N-representability conditions along a potential curve: starting from one N=N bond and two lone pairs of trans-diazene

We compare three geometries.
A. trans-diazene (H₂N₂, SMILES [H]/N=N/[H], with its heavy atoms numbered from the left). Bond lengths in Å: N2–N3 1.23.
B. trans-diazene, with its N2–N3 bond stretched from 1.23 to 1.90 Å.
C. trans-diazene, with its N2–N3 bond stretched from 1.23 to 2.75 Å.

We keep 8 electrons in 6 atom-centred combinations of RHF/cc-pVDZ orbitals, and freeze the other 8. They are 1 = sp(N2), 2 = sp(N3), 3 = sp(N2→N3), 4 = sp(N3→N2), 5 = p(N2), 6 = p(N3). At B, 3 = p(N2→N3), 4 = p(N3→N2), 5 = pz(N2) and 6 = pz(N3). At C, 3 = p(N2→N3), 4 = p(N3→N2), 5 = pz(N2) and 6 = pz(N3).

H = Σ h_pq E_pq + ½ Σ (pq|rs)(E_pq E_rs − δ_qr E_ps), where E_pq = a_p†a_q + b_p†b_q, and a and b annihilate up and down electrons. Our bounds are for this finite model, defined by these rounded integrals, with h_pq = h_qp, (pq|rs) = (qp|rs) = (rs|pq) and all others zero. Repulsion integrals under 10 were replaced by their mean field. All energies are in millihartree. H leaves out the nuclear repulsion and the frozen electrons' energy, which change with the geometry, so only the gaps can be compared between geometries. Each integral is given at A/B/C.
h11 = −3889/−3631/−3429, h22 = −3889/−3631/−3429, h33 = −4488/−3604/−3088, h44 = −4488/−3604/−3088, h55 = −3896/−3335/−3014, h66 = −3896/−3335/−3014, h12 = 114/1/−8, h13 = −193/−243/−131, h14 = 31/−12/−19, h23 = 31/−12/−19, h24 = −193/−243/−131, h34 = −726/−75/73, h56 = −64/72/82
(11|11) = 783/786/772, (11|22) = 289/233/188, (11|33) = 657/645/637, (11|44) = 402/290/209, (11|55) = 644/637/641, (11|66) = 330/252/191, (22|22) = 783/786/772, (22|33) = 402/290/209, (22|44) = 657/645/637, (22|55) = 330/252/191, (22|66) = 644/637/641, (33|33) = 981/762/675, (33|44) = 616/366/229, (33|55) = 730/636/605, (33|66) = 459/304/206, (44|44) = 981/762/675, (44|55) = 459/304/206, (44|66) = 730/636/605, (55|55) = 720/675/673, (55|66) = 378/268/191, (66|66) = 720/675/673
(13|13) = 51/87/104, (14|14) = 12/0/0, (15|15) = 80/98/106, (23|23) = 12/0/0, (24|24) = 51/87/104, (26|26) = 80/98/106, (34|34) = 20/0/0, (35|35) = 79/43/34, (46|46) = 79/43/34
(11|13) = 0/−13/−12, (11|14) = 32/0/0, (11|23) = −43/−17/0, (11|24) = 15/29/24, (11|34) = 0/−18/−18, (11|56) = −20/−19/−15, (22|13) = 15/29/24, (22|14) = −43/−17/0, (22|23) = 32/0/0, (22|24) = 0/−13/−12, (22|34) = 0/−18/−18, (22|56) = −20/−19/−15, (33|12) = −16/0/0, (33|13) = 34/49/19, (33|23) = −61/−15/0, (33|24) = 27/47/29, (33|34) = 32/0/−16, (33|56) = 0/−15/−12, (44|12) = −16/0/0, (44|13) = 27/47/29, (44|14) = −61/−15/0, (44|24) = 34/49/19, (44|34) = 32/0/−16, (44|56) = 0/−15/−12, (55|13) = 15/14/0, (55|14) = 12/0/0, (55|23) = −41/−13/0, (55|24) = 23/34/23, (55|34) = 0/−12/−16, (55|56) = −14/−18/−14, (66|13) = 23/34/23, (66|14) = −41/−13/0, (66|23) = 12/0/0, (66|24) = 15/14/0, (66|34) = 0/−12/−16, (66|56) = −14/−18/−14
(15|35) = 42/22/0, (15|46) = 10/0/0, (26|35) = 10/0/0, (26|46) = 42/22/0, (35|46) = 23/0/0

We want one set of conditions that bounds the energy E of the lowest singlet well at all three geometries. Which are needed where? The variational 2-RDM (two-electron reduced density matrix) lower bound, or bootstrap, is a semidefinite program. Its unknowns are the one- and two-body moments (expectation values), and it minimizes ⟨H⟩ under conditions that the true state meets. The moments that it finds, the minimizer, need not be those of any state. They can be taken real, and averaged over spin rotations and the changes of orbitals' signs that leave H unchanged. We start with the sum rules ⟨N⟩ = 8, ⟨E_pq N⟩ = 8⟨E_pq⟩ and ⟨S²⟩ = 0, and with ⟨O†O⟩ ≥ 0 for every O that removes two electrons (the P condition), adds two (Q) or moves one (G). At each step we try further conditions, going on to larger ones, up to a limit, if none gains much. We shortlist them by their results, and from that list keep the cheapest that lowers the largest gap at least half as much as the best.

For orbital 1, say, α1 = a1†a1, β1 = b1†b1, α1′ = 1 − α1, n1 = E11, m1 = 2 − n1, q1 = n1 − 1, S1 is its spin, and s1 projects on single occupation. Numbers are computed in floating point unless they are called proved. Proved bounds are rounded outwards. Unproved energies and gains can be off by 1 in their last digit, as we round them so that they add up. Working uses the printed numbers, an expectation value given without working uses the unrounded moments, and a 0 may be a small number rounded.

The upper bounds come from trial states. Their main configurations are given as the number of electrons in each orbital, with their weights rounded down.
At A, the lowest singlet eigenvector is at −19895.425, with 221111 38.7%, 222011 14.7%, 220211 14.7%, 221120 8.2%, 221102 8.2%, 220220 5.3%.
At B, the lowest singlet eigenvector is at −16751.399, with 221111 67.1%, 222011 10.0%, 220211 10.0%, 221120 2.8%, 221102 2.8%, 220220 2.8%.
At C, the lowest singlet eigenvector is at −15377.345, with 221111 95.7%, 222011 1.3%, 220211 1.3%, 122111 0.46%, 211211 0.46%, 221120 0.17%.

Step 1. P, Q and G leave gaps of 3.178, 8.943 and 2.733.

We look at A. We show a few of the moments, rounded, in units of 10⁻⁴. We mostly pick ones that differ a lot from the trial state's, or that a test below depends on.
moment | meaning | trial state | minimizer
s3 | sp(N2→N3) singly occupied | 5561 | 5634
s4 | sp(N3→N2) singly occupied | 5561 | 5634
s5 | p(N2) singly occupied | 6846 | 6948
s6 | p(N3) singly occupied | 6846 | 6948
S5·S6 | spin correlation of p(N2) and p(N3) | −5114 | −5183
E31 | an electron from sp(N2) to sp(N2→N3) | 75 | 81
E42 | an electron from sp(N3) to sp(N3→N2) | 75 | 81
Against the trial state, the minimizer changes the terms of H that move no electrons by −5.72. Among the others, it saves most on moving an electron from sp(N2) to sp(N2→N3) (−0.62), then an electron from sp(N3) to sp(N3→N2) (−0.62), then a pair from sp(N2) to sp(N2→N3) (−0.39).

To find the numbered tests, we scan thousands of simple inequalities at the minimizer, and pick a few that it breaks, favouring short ones with a large estimated gain.

(1) X = q3 + q4, the electrons in sp(N2→N3) and sp(N3→N2) less 2, takes integer values, so X² ≥ X.
⟨X⟩ = ⟨q3 + q4⟩ = 27 + 27 = 54
⟨X²⟩ = ⟨2 − s3 − s4 + 2 q3q4⟩ = 20000 − 5634 − 5634 + 2(−4345) = 42
⟨½X(X − 1)⟩ = ½(42) − ½(54) = −6, which is impossible. The trial state gives 8.9. Mixing in 6/14.9 ≈ 40% of the trial state would repair it, so alone it can close at most that much of the gap.

We look at B.
moment | meaning | trial state | minimizer
S3·S5 | spin correlation of p(N2→N3) and pz(N2) | 1084 | 776
S3·S6 | spin correlation of p(N2→N3) and pz(N3) | −1406 | −880
S4·S5 | spin correlation of p(N3→N2) and pz(N2) | −1406 | −880
E65 | an electron from pz(N2) to pz(N3) | 5696 | 6231
E34E65 | electrons from p(N3→N2) to p(N2→N3) and from pz(N2) to pz(N3) | 7554 | 8963
Against the trial state, the minimizer changes the terms of H that move no electrons by +4.06. Among the others, it saves most on moving an electron from pz(N2) to pz(N3) (−5.55).

Erdahl's T2 condition is ⟨O†O + OO†⟩ ≥ 0 for any sum O of products of a creator followed by two annihilators. The three-body terms cancel.
(2) This tests the amplitude for moving two electrons from p(N3→N2) and pz(N2) to p(N2→N3) and pz(N3) with the T2 operators u = b5†a3a6, v = b6†a3a5 and w = b6†a4a6, writing (u,v) for ⟨u†v + vu†⟩.
(u,u) = ⟨α3β5′α6 + α3′β5α6′⟩ = ⟨β5 − α3β5 + α3α6 − β5α6⟩ = 5014 − 2066 + 2436 − 4283 = 1101
(v,v) = ⟨α3α5β6′ + α3′α5′β6⟩ = ⟨β6 + α3α5 − α3β6 − α5β6⟩ = 5014 + 2584 − 3023 − 4283 = 292
(w,w) = ⟨α4α6β6′ + α4′α6′β6⟩ = ⟨β6 + α4α6 − α4β6 − α6β6⟩ = 5014 + 2584 − 2066 − 718 = 4814
(u,v) = ⟨−a6†b6†b5a5⟩ = −471
(u,w) = ⟨−a3†b6†b5a4⟩ = −2383
(v,w) = ⟨a4†a6†a5a3⟩ = 521
For O = 5u + 3v + 2w, (O,O) = 25(1101) + 9(292) + 4(4814) + 30(−471) + 20(−2383) + 12(521) = −6129, which is impossible. The trial state gives 2002.

We look at C.
moment | meaning | trial state | minimizer
s4 | p(N3→N2) singly occupied | 9658 | 9656
S3·S4 | spin correlation of p(N2→N3) and p(N3→N2) | −5261 | −7106
S3·S6 | spin correlation of p(N2→N3) and pz(N3) | −4335 | −2434
S4·S5 | spin correlation of p(N3→N2) and pz(N2) | −4335 | −2434
E43 | an electron from p(N2→N3) to p(N3→N2) | 2907 | 3337
Against the trial state, the minimizer changes the terms of H that move no electrons by +1.23. Among the others, it saves most on moving an electron from p(N2→N3) to p(N3→N2) (−4.05).

(3) W = 3 S3·S4 − 5 S4·S6 vanishes unless p(N3→N2) has an unpaired electron. If only orbital 3 has one too, W ≥ −9/4, and if only 6 has, W ≥ −5/4. If both have, W is −½ in the quartet and −3 or 4 in the doublets. So W ≥ −3 s4.
⟨3 s4 + 3 S3·S4 − 5 S4·S6⟩ = 3(9656) + 3(−7106) − 5(2330) = −4000, which is impossible. The trial state gives 1314. So alone it can close at most 4000/5314 ≈ 75% of the gap.

T1 is like T2, but for products of three annihilators. Braces limit O to some orbitals. Three sets in braces give the orbitals for each of O's three factors. Doublet or quartet limits O to that spin. We can ask that a few orbitals have a positive reduced density matrix, with only the electron numbers and spins that the other orbitals can complete. Its higher moments are new unknowns, shared with any other condition on those orbitals.
A condition's cost is its number of Lagrange multipliers: one for an equation or inequality, and r(r + 1)/2 for each spin block with r rows, which makes 2034 for P, Q and G. Its gain is the rise in the bound when we add it and solve again.
To search for good orbitals for a type of condition, we estimate the gains of many choices at one geometry, solve with up to three of the most promising, and list the best at that geometry. Other candidates may just take the orbitals of a numbered test. In all we solve with 15 conditions, and list 10.
condition | cost | gain at A | gain at B | gain at C | largest gap
(1) alone | 1 | 0.061 | 0.000 | 0.000 | 8.943
(3) alone | 1 | 0.000 | 0.000 | 0.544 | 8.943
(2) with any coefficients | 6 | 0.016 | 0.800 | 0.000 | 8.143
(3) for every choice of orbitals | 120 | 0.000 | 0.000 | 0.544 | 8.943
density matrices of {3,4,6}, {3,5,6} and {4,5,6} | 273 | 0.543 | 3.529 | 1.823 | 5.414
density matrices of {3,4,5}, {3,5,6} and {4,5,6} | 273 | 0.543 | 3.529 | 1.823 | 5.414
quartet T2 on {3,4,5,6} | 300 | 0.509 | 2.700 | 2.132 | 6.243
T2 on {5,6}†{5,6}{1,3,4} | 378 | 0.173 | 1.964 | 1.927 | 6.979
T1 on {4,5,6}{4,5,6}{1,3,5,6} | 379 | 0.027 | 2.146 | 2.192 | 6.797
doublet T1 on {3,5}{2,4,6}{2,3,4,5,6} | 465 | 0.083 | 0.935 | 1.144 | 8.008
We keep the density matrices of {3,4,6}, {3,5,6} and {4,5,6}, and the gaps become 2.635, 5.414 and 0.910.

Step 2. The largest gap is at B.
moment | meaning | trial state | minimizer
S3·S6 | spin correlation of p(N2→N3) and pz(N3) | −1406 | −1209
S4·S5 | spin correlation of p(N3→N2) and pz(N2) | −1406 | −1216
E65 | an electron from pz(N2) to pz(N3) | 5696 | 6064
E65² | a pair from pz(N2) to pz(N3) | 813 | 934
E34E65 | electrons from p(N3→N2) to p(N2→N3) and from pz(N2) to pz(N3) | 7554 | 8230

(4) This tests the amplitude for moving two electrons from p(N3→N2) and pz(N2) to p(N2→N3) and pz(N3) with the T1 operators u = a3a6b6, v = a3a5b5 and w = a4b5a6.
(u,u) = ⟨α3α6β6 + α3′α6′β6′⟩ = ⟨1 − α3 − α6 − β6 + α3α6 + α3β6 + α6β6⟩ = 1024
(v,v) = ⟨α3α5β5 + α3′α5′β5′⟩ = ⟨1 − α3 − α5 − β5 + α3α5 + α3β5 + α5β5⟩ = 381
(w,w) = ⟨α4β5α6 + α4′β5′α6′⟩ = ⟨1 − α4 − β5 − α6 + α4β5 + α4α6 + β5α6⟩ = 4956
(u,v) = ⟨a6†b6†b5a5⟩ = 467
(u,w) = ⟨−a3†b6†b5a4⟩ = −2218
(v,w) = ⟨−a4†a6†a5a3⟩ = −706
For O = 8u − 4v + 3w, (O,O) = 64(1024) + 16(381) + 9(4956) − 64(467) + 48(−2218) − 24(−706) = −3172, which is impossible. The trial state gives 2909.

(5) This tests the amplitude for moving two electrons from p(N3→N2) and pz(N2) to p(N2→N3) and pz(N3) with the T2 operators u = b6†a4a5, v = b5†a4a6 and w = b5†a3a5.
(u,u) = ⟨α4α5β6′ + α4′α5′β6⟩ = ⟨β6 + α4α5 − α4β6 − α5β6⟩ = 5028 + 2292 − 2056 − 4252 = 1012
(v,v) = ⟨α4β5′α6 + α4′β5α6′⟩ = ⟨β5 − α4β5 + α4α6 − β5α6⟩ = 5023 − 3102 + 2696 − 4252 = 365
(w,w) = ⟨α3α5β5′ + α3′α5′β5⟩ = ⟨β5 + α3α5 − α3β5 − α5β5⟩ = 5023 + 2697 − 2057 − 728 = 4935
(u,v) = ⟨−a6†b6†b5a5⟩ = −467
(u,w) = ⟨−a3†b6†b5a4⟩ = −2218
(v,w) = ⟨a4†a6†a5a3⟩ = 706
For O = 8u + 4v + 3w, (O,O) = 64(1012) + 16(365) + 9(4935) + 64(−467) + 48(−2218) + 24(706) = −4385, which is impossible. The trial state gives 2437. So alone it can close at most 4385/6822 ≈ 64% of the gap.

T2′ extends T2 by letting each of its two squares add its own single annihilators, on any of the same orbitals, to O.
We solve with 26 conditions, and list 11. From a long list like this one we also drop some at random, but never the best of all at that geometry.
condition | cost | gain at A | gain at B | gain at C | largest gap
(5) alone | 1 | 0.000 | 0.198 | 0.000 | 5.216
(5) with any coefficients | 6 | 0.005 | 0.201 | 0.470 | 5.213
T1 on {3,4}{5,6}{5,6} | 39 | 0.004 | 0.139 | 0.564 | 5.275
quartet T1 | 210 | 0.000 | 0.000 | 0.000 | 5.414
T1 on {3,4,5,6} | 220 | 0.008 | 0.167 | 0.567 | 5.247
density matrices of {1,2,3}, {1,3,4} and {2,3,4} | 273 | 0.366 | 0.492 | 0.076 | 4.922
quartet T2 on {3,4,5,6} | 300 | 0.238 | 0.427 | 0.514 | 4.987
T1 on {3,5}{2,4,6}{2,3,5,6} | 451 | 0.063 | 0.119 | 0.008 | 5.295
density matrices of {2,3,4,6} and {3,4,5,6} | 1014 | 1.198 | 2.997 | 0.805 | 2.417
all of T1 | 2695 | 0.781 | 1.048 | 0.603 | 4.366
T2′ on {3,4,5,6} | 2928 | 0.385 | 0.714 | 0.594 | 4.700
We keep the density matrices of {2,3,4,6} and {3,4,5,6}, and the gaps become 1.437, 2.417 and 0.105.

Step 3. The largest gap is at B.
moment | meaning | trial state | minimizer
q6 | excess electrons in pz(N3) | 11 | 57
s5 | pz(N2) singly occupied | 8783 | 8667
s6 | pz(N3) singly occupied | 8783 | 8655
E31 | an electron from sp(N2) to p(N2→N3) | 357 | 379
E65 | an electron from pz(N2) to pz(N3) | 5696 | 5892

We solve with 14 conditions, and list 8.
condition | cost | gain at A | gain at B | gain at C | largest gap
quartet T1 | 210 | 0.000 | 0.000 | 0.000 | 2.417
quartet T2 on {1,2,3,4} | 300 | 0.039 | 0.105 | 0.003 | 2.312
T2 on {1,2,3,4}†{1,3}{5,6} | 664 | 0.078 | 0.098 | 0.002 | 2.319
T1 on {1,3,4,5,6} | 875 | 0.000 | 0.016 | 0.000 | 2.401
doublet T1 | 2485 | 0.241 | 0.204 | 0.004 | 2.213
all of T1 | 2695 | 0.241 | 0.204 | 0.004 | 2.213
T2′ on {1,3,4,5} | 2928 | 0.101 | 0.397 | 0.018 | 2.020
T2 on {1,4,5,6}†{1,3,4,5,6}{1,3,4,5,6} | 5870 | 0.116 | 0.488 | 0.002 | 1.929
We keep T2′ on {1,3,4,5}, and the gaps become 1.336, 2.020 and 0.087.

Step 4. The largest gap is at B.
moment | meaning | trial state | minimizer
m1 | holes in sp(N2) | 65 | 111
s5 | pz(N2) singly occupied | 8783 | 8685
s6 | pz(N3) singly occupied | 8783 | 8684
E42 | an electron from sp(N3) to p(N3→N2) | 357 | 395
E65 | an electron from pz(N2) to pz(N3) | 5696 | 5865

condition | cost | gain at A | gain at B | gain at C | largest gap
quartet T1 | 210 | 0.000 | 0.000 | 0.000 | 2.020
density matrices of {1,2,3}, {1,2,4}, {1,2,5} and {1,2,6} | 364 | 0.145 | 0.034 | 0.001 | 1.986
doublet T1 | 2485 | 0.192 | 0.136 | 0.003 | 1.884
all of T1 | 2695 | 0.192 | 0.136 | 0.003 | 1.884
quartet T2 | 4095 | 0.493 | 0.562 | 0.008 | 1.458
We keep quartet T2, and the gaps become 0.843, 1.458 and 0.079.

In one more step we find no promising test that differs much from the earlier ones. We solve with 4 conditions, but the one that we would keep lowers the largest gap by under 1%. We stop without it.

The non-parallelity error, the largest gap less the smallest, has gone from 6.210 to 1.379. For comparison, P, Q and G would leave 1.997, 5.181 and 0.411 with all of T1 at a cost of 2695, or 0.119, 1.155 and 0.071 with all of T2′ at a cost of 30201.

For the conditions that we kept, the Lagrange multipliers write H as a constant plus terms with nonnegative expectation values (a sum-of-squares certificate, too long to print). Rounding them and the trial states, checking in exact arithmetic and rounding the result outwards proves −19896.269 ≤ E(A) ≤ −19895.425, −16752.858 ≤ E(B) ≤ −16751.399 and −15377.425 ≤ E(C) ≤ −15377.345.
Evaluating the certificate in the trial state shows where the remaining gap at B is, rounded so as to add up: 0.171 in Q, 0.365 in G, 0.022 in the density matrices of {3,4,6}, {3,5,6} and {4,5,6}, 0.557 in the density matrices of {2,3,4,6} and {3,4,5,6}, 0.132 in T2′ on {1,3,4,5} and 0.211 in quartet T2. The other condition has under 0.001.